An electron around a charged core in a spherical shell with a Neumann wall: local-energy bounds

In effective atomic units, H = −½∇² − 2/r acts in the 3D continuum region 0.5 < r < 1, with ψ = 0 at r = 0.5 and ∂ψ/∂r = 0 at r = 1. Bound E, the lowest level with ℓ = 0, from both sides. Levels are counted within that sector.

Bounds, including intermediate ones, are rounded outwards (lower ones down, upper ones up). Gaps and shortfalls come from the printed numbers.

Since −2/r ≥ −4, and the lowest level without it is at least 2.717, E ≥ −1.283.

Put r = 0.5 + ½x and write the radial function as f(x)/r. On 0 < x < 1,
  Hf = [−(2 + 2x)f″ − 4f]/(1 + x).
The boundary conditions are f(0) = 0 and f′(1) = ½f(1). If f > 0 inside, E lies between the extremes of the local energy e = Hf/f (Barta). For e to stay finite, f needs f″(0) = 0.

For f = a₀ + a₁x + a₂x² + a₃x³ that means a₀ = 0, a₂ = 0 and a₀ − a₁ − 3a₂ − 5a₃ = 0, so f = 5x − x³ = x(5 − x²). Then e = (−8 + 12x + 4x²)/(5 + 5x − x² − x³), which is least at x = 0 and greatest at x = 1, so −1.6 ≤ E ≤ 1.

Degree 4 allows:
  f = x(8 − 3x² + x³) = 8x − 3x³ + x⁴,
  f′ = 8 − 9x² + 4x³,
  f″ = −18x + 12x²,
  (1 + x)·Hf = 4x + 12x² − 12x³ − 4x⁴,
  e = (4 + 12x − 12x² − 4x³)/(8 + 8x − 3x² − 2x³ + x⁴).
Expand both polynomials in x^j(1 − x)^(4 − j):
j | numerator | denominator | ratio
0 | 4 | 8 | 0.500
1 | 28 | 40 | 0.700
2 | 48 | 69 | 0.696
3 | 24 | 48 | 0.500
4 | 0 | 12 | 0.000
The denominators are positive, so f has no other zero and e is a weighted mean of the ratios. Rows 4 and 1 prove 0.000 ≤ E ≤ 0.700.

Degree 6 does better:
  f = x(273 − 99x² + 44x³ − 12x⁴ + 2x⁵) = 273x − 99x³ + 44x⁴ − 12x⁵ + 2x⁶,
  f′ = 273 − 297x² + 176x³ − 60x⁴ + 12x⁵,
  f″ = −594x + 528x² − 240x³ + 60x⁴,
  (1 + x)·Hf = 96x + 132x² − 180x³ + 184x⁴ − 72x⁵ − 8x⁶,
  e = (96 + 132x − 180x² + 184x³ − 72x⁴ − 8x⁵)/(273 + 273x − 99x² − 55x³ + 32x⁴ − 10x⁵ + 2x⁶).
Expand both polynomials in x^j(1 − x)^(6 − j):
j | numerator | denominator | ratio
0 | 96 | 273 | 0.3516
1 | 708 | 1911 | 0.3705
2 | 1920 | 5361 | 0.3581
3 | 2704 | 7739 | 0.3494
4 | 2160 | 6098 | 0.3542
5 | 916 | 2496 | 0.3670
6 | 152 | 416 | 0.3654
Rows 3 and 1, rounded outwards, prove 0.3493 ≤ E ≤ 0.3705. Subdivision sharpens that to 0.3516 ≤ E ≤ 0.3655, with e least at x = 0.

The next level in the sector is Δ ≈ 39.3 higher. Polynomials fitted to flatten e about a numerical solution's energy, checked exactly, give:
degree | lower | upper | gap/Δ | seconds
5 | 0.339 | 0.382 | 0.0011 | 0.009
7 | 0.36052 | 0.36143 | 2.3e-5 | 0.01
9 | 0.360967 | 0.360992 | 6.4e-7 | 0.01

At E ≈ 0.3610 the eigenfunction's series begins x − 0.363x³ + 0.167x⁴ − 0.0604x⁵, and f/273 begins x − 0.363x³ + 0.161x⁴ − 0.0440x⁵. The printed f of degree 6 has ⟨r⟩ ≈ 0.8612, against 0.8612 for the eigenfunction (both uncertified). Its bounds are 3.5e-4 Δ apart, while its mean energy is only 5.1e-9 Δ above E (from unrounded values). The comparison bound falls short of the best upper bound by 0.042 Δ (potential's minimum).

Local-energy bounds on the lowest level at four values of ℓ:
ℓ | lower | upper
0 | 0.360 | 0.361
1 | 1.772 | 1.773
2 | 4.571 | 4.572
3 | 8.718 | 8.719
So E lies below every level of ℓ = 1, 2 and 3.